Lower bounds from smaller clusters, for charges (−1, −1, −2, +2, +1) of masses (3, 3, 3, 1.5, 1)

Five point charges move in continuous three-dimensional space, with H = Σ pᵢ²/2mᵢ + Σᵢ<ⱼ qᵢqⱼ/rᵢⱼ and ħ = 1. Particles 1 to 5 have charges −1, −1, −2, +2, +1 and masses 3, 3, 3, 1.5, 1. E is the bottom of the spectrum, at zero total momentum, with identical particles symmetric in space. Labels such as 14 name groups of particles. Bound E by splitting H.

Bounds are rounded outwards (lower ones down, upper ones up). Gaps, and percentages of them, come from the printed numbers.

If H is split into pieces, E is at least the sum of their ground energies. An attraction −g/r with kinetic energy νk²/2, where the momentum k is conjugate to the separation, has the ground energy −g²/(2ν). An isolated pair has ν = 1/mᵢ + 1/mⱼ:
attracting pairs | g | ν | energy alone
14, 24 | 2 | 1 | −2
15, 25 | 1 | 4/3 | −0.375
34 | 4 | 1 | −8
35 | 2 | 4/3 | −1.5

Drop the repulsions (12, 13, 23, 45) and divide each particle's kinetic energy equally among its attractions. Rounded down, the pairs get ν₁₄ = ν₂₄ = ν₃₄ = 7/18; ν₁₅ = ν₂₅ = ν₃₅ = 0.5, so E ≥ −½[2 × 4/(7/18) + 2 × 1/0.5 + 16/(7/18) + 4/0.5] ≥ −36.858. Better, particle 1 gives all to 14; 2 gives all to 24; 3 gives all to 34; 4 gives 0.13 to 14, 0.12 to 24 and 0.75 to 34; 5 gives 0.25 to 15, 0.25 to 25 and 0.5 to 35. Then ν₁₄ = 0.42; ν₁₅ = ν₂₅ = 0.25; ν₂₄ = 0.4133; ν₃₄ = 5/6; ν₃₅ = 0.5, and E ≥ −½[4/0.42 + 2 × 1/0.25 + 4/0.4133 + 16/(5/6) + 4/0.5] ≥ −27.202.

At zero total momentum p₁ can be eliminated, and any combination Σcₙpₙ with cⱼ − cᵢ = 1 (and c₁ = 0) is conjugate to the separation of i and j. A semidefinite program picks
k₁₄ = 0.66p₂ + 0.744p₃ + p₄ + 0.57p₅, ν₁₄ = 0.638
k₁₅ = 0.354p₂ + 0.342p₃ + 0.306p₄ + p₅, ν₁₅ = 0.436
k₂₄ = −0.66p₂ + 0.084p₃ + 0.34p₄ − 0.09p₅, ν₂₄ = 0.638
k₂₅ = −0.354p₂ − 0.012p₃ − 0.048p₄ + 0.646p₅, ν₂₅ = 0.436
k₃₄ = −0.49p₃ + 0.51p₄ − 0.135p₅, ν₃₄ = 0.904
k₃₅ = −0.223p₃ − 0.11p₄ + 0.777p₅, ν₃₅ = 0.802
To three decimals, Σνk² is 0.665p₂² + 0.666p₃² + 0.998p₄² + 1.331p₅² + 0.665p₂·p₃ + 0.665p₂·p₄ + 0.665p₂·p₅ + 0.665p₃·p₄ + 0.665p₃·p₅ + 0.666p₄·p₅, and twice the kinetic energy is 0.667p₂² + 0.667p₃² + p₄² + 1.333p₅² + 0.667p₂·p₃ + 0.667p₂·p₄ + 0.667p₂·p₅ + 0.667p₃·p₄ + 0.667p₃·p₅ + 0.667p₄·p₅. Unrounded, the latter minus the former is positive semidefinite. So E ≥ −½[2 × 4/0.638 + 2 × 1/0.436 + 16/0.904 + 4/0.802] ≥ −19.907.

A triple can also keep part of a repulsion. Each takes a positive part of the kinetic form, which fixes its three ν (rounded here, with their shares of the isolated values; the rest of each is spent in triples that lack that pair). Its energy is at least inf (hφ)/φ for its Hamiltonian h and any φ > 0 (Barta). Here log φ is a polynomial of 255 terms in compactified distances, and Bernstein expansions verify the infimum. With optimized shares:
345: potential −1.36/r₃₄ − 2/r₃₅ + 2/r₄₅, with ν₃₄ = 0.3378 (34%), ν₃₅ = 0.7303 (55%), ν₄₅ = 0.2455 (15%). Its pair 35 alone would have −2.739, and the triple is above −2.7624.
134 (and likewise 234): potential −2/r₁₄ − 1.32/r₃₄ + 2/r₁₃, with ν₁₄ = 0.7578 (76%), ν₃₄ = 0.3309 (33%), ν₁₃ = 0.2015 (30%). Its pair 14 alone would have −2.639, and the triple is above −2.6621.
125: potential −1/r₁₅ − 1/r₂₅ + 1/r₁₂, with ν₁₅ = 1.041 (78%), ν₂₅ = 1.041 (78%), ν₁₂ = 0.092 (14%). Its pair 15 alone would have −0.4803, and the triple is above −0.5434.
No attraction goes to 145, 245, 124, 135 or 235. So E ≥ −2.7624 − 2 × 2.6621 − 0.5434 ≥ −8.630.

From above, the separately calculated fragments 125 + 34 give E ≤ −8.400, which 300 correlated Gaussians don't improve. Relative to that energy:
pieces | E ≥ | gap | seconds
pairs, equal shares | −36.858 | 339% | –
pairs, tuned shares | −27.202 | 224% | –
pairs, mixed momenta | −19.907 | 137% | 0.04
triples | −8.630 | 2.7% | 64
Thus −8.630 ≤ E ≤ −8.400, from the row for triples. Triples close 98% of the gap that pairs leave.

The rest is uncertified. The triples' own trial energies add up to −8.559, so up to about 31% of their gap comes from bounding them, and the rest from the splitting. With the repulsions dropped, the best triples would give about −19.4. The last column is the loss, relative to |E|, of the best splitting without that triple and its copies.
triple | loss without it
345 | 21%
134 (×2) | 54%
125 | 7.6%